Delsarte–Yudin bounds for 5 particles on the sphere S² with the double-Gaussian potential exp(−0.6r²) − 0.5 exp(−1.8r²)

N = 5 classical particles lie on the unit sphere in ℝ³, and r is the chord between two. The energy E sums exp(−0.6r²) − 0.5 exp(−1.8r²) over all 10 pairs, and E₀ is its minimum. Particles may coincide.

Bounds, including those on the energy's second difference in N, are rounded outwards (lower ones down, upper ones up). Gaps and the slack on the trial come from the printed bounds, and shares of the slack are rounded so that they add up.

Write exp(−0.6r²) − 0.5 exp(−1.8r²) as f(t), with t = x·y = 1 − r²/2. The zonal polynomials of S² are P₁ = t, P₂ = (3t² − 1)/2, P₃ = (5t³ − 3t)/2, P₄ = (35t⁴ − 30t² + 3)/8, P₅ = (63t⁵ − 70t³ + 15t)/8, … By the addition theorem, each structure factor S_k = 1 + (2/5) Σ_pairs P_k(t) is a sum of squares. For h = Σ c_k P_k,
E = 12.5 c₀ − 2.5 h(1) + Σ_pairs (f − h) + 2.5 Σ_(k≥1) c_k S_k,
so E₀ ≥ 12.5 c₀ − 2.5 h(1) if h ≤ f and c₁, c₂, … ≥ 0. Numerically f = 0.309 + 0.266 P₁ + 0.0223 P₂ − 0.0462 P₃ − 0.0321 P₄ − 0.0133 P₅ − 0.00427 P₆ + … The negative P₃ term rules out h = f.

Linear programs find h, and interval arithmetic proves h ≤ f. The dual optimum (uncertified) gives a particle w partners at each contact point t, and its first negative S_k shows the least degree worth trying next.
degree | t (w) with w ≥ 0.01 | f(t) | lower bound | next S_k ≤ −0.002 (k ≤ 30) | seconds
1 | −0.337 (3.7), 1 (0.26) | 0.197, 0.5 | 2.1666 | – | 0.03

The best of 300 descents puts the particles on 4 sites, to within r = 0.02: 1 site holding 2 and 3 sites holding 1. Pairs of sites lie at t = −0.478 (×3), −0.157 (×3). Its S_k start 0.064, 0.47, 2.7, 1.1, 0.76, 2.0. Its verified energy gives 2.1666 ≤ E₀ ≤ 2.2286. Random positions average 3.0947, so the correlation energy (the amount that the upper bound saves) is 0.8661. Relative to the correlation energy, the gap is 7.2% at degree 1.

A short certificate is exactly
h = 0.2729 + 0.227 P₁,
with h ≤ f proved on 8 subintervals. It has h(1) = 0.4999 against f(1) = 0.5, so E₀ ≥ 2.1615. Its slack on the trial is 0.0671. From unrounded values, S₁ supplies 54.0% of that. The table shares out the rest, assigning the trial's pairs to the nearest local minimum of f − h.
t | P₁ | f | h | pairs | share of slack
−0.335 | −0.335 | 0.1974 | 0.1969 | 9 | 45.9%
1 | 1 | 0.5000 | 0.4999 | 1 | 0.1%

The same h gives E₀ ≥ 0.13645N² − 0.24995N for every N.
N | lower | trial's sites × occupancy | upper
3 | 0.4782 | 3×1 | 0.4892
4 | 1.18340 | 4×1 | 1.18669
5 | 2.1615 | 1×2 + 3×1 | 2.2286
6 | 3.4125 | 3×2 | 3.4565
7 | 4.9364 | 3×2 + 1×1 | 4.9792
With the best bounds for 5, this puts E₀(6) − 2E₀(5) + E₀(4) between 0.13 and 0.31.

Must particles come close? If all pairs have r ≥ r₀, h ≤ f is only needed there, and degree 30 gives E ≥ 2.1947 for r₀ = 0.3, E ≥ 2.2117 for r₀ = 0.4 and E ≥ 2.2293 for r₀ = 0.5. The last exceeds the upper bound, so every ground state has a pair with r < 0.5.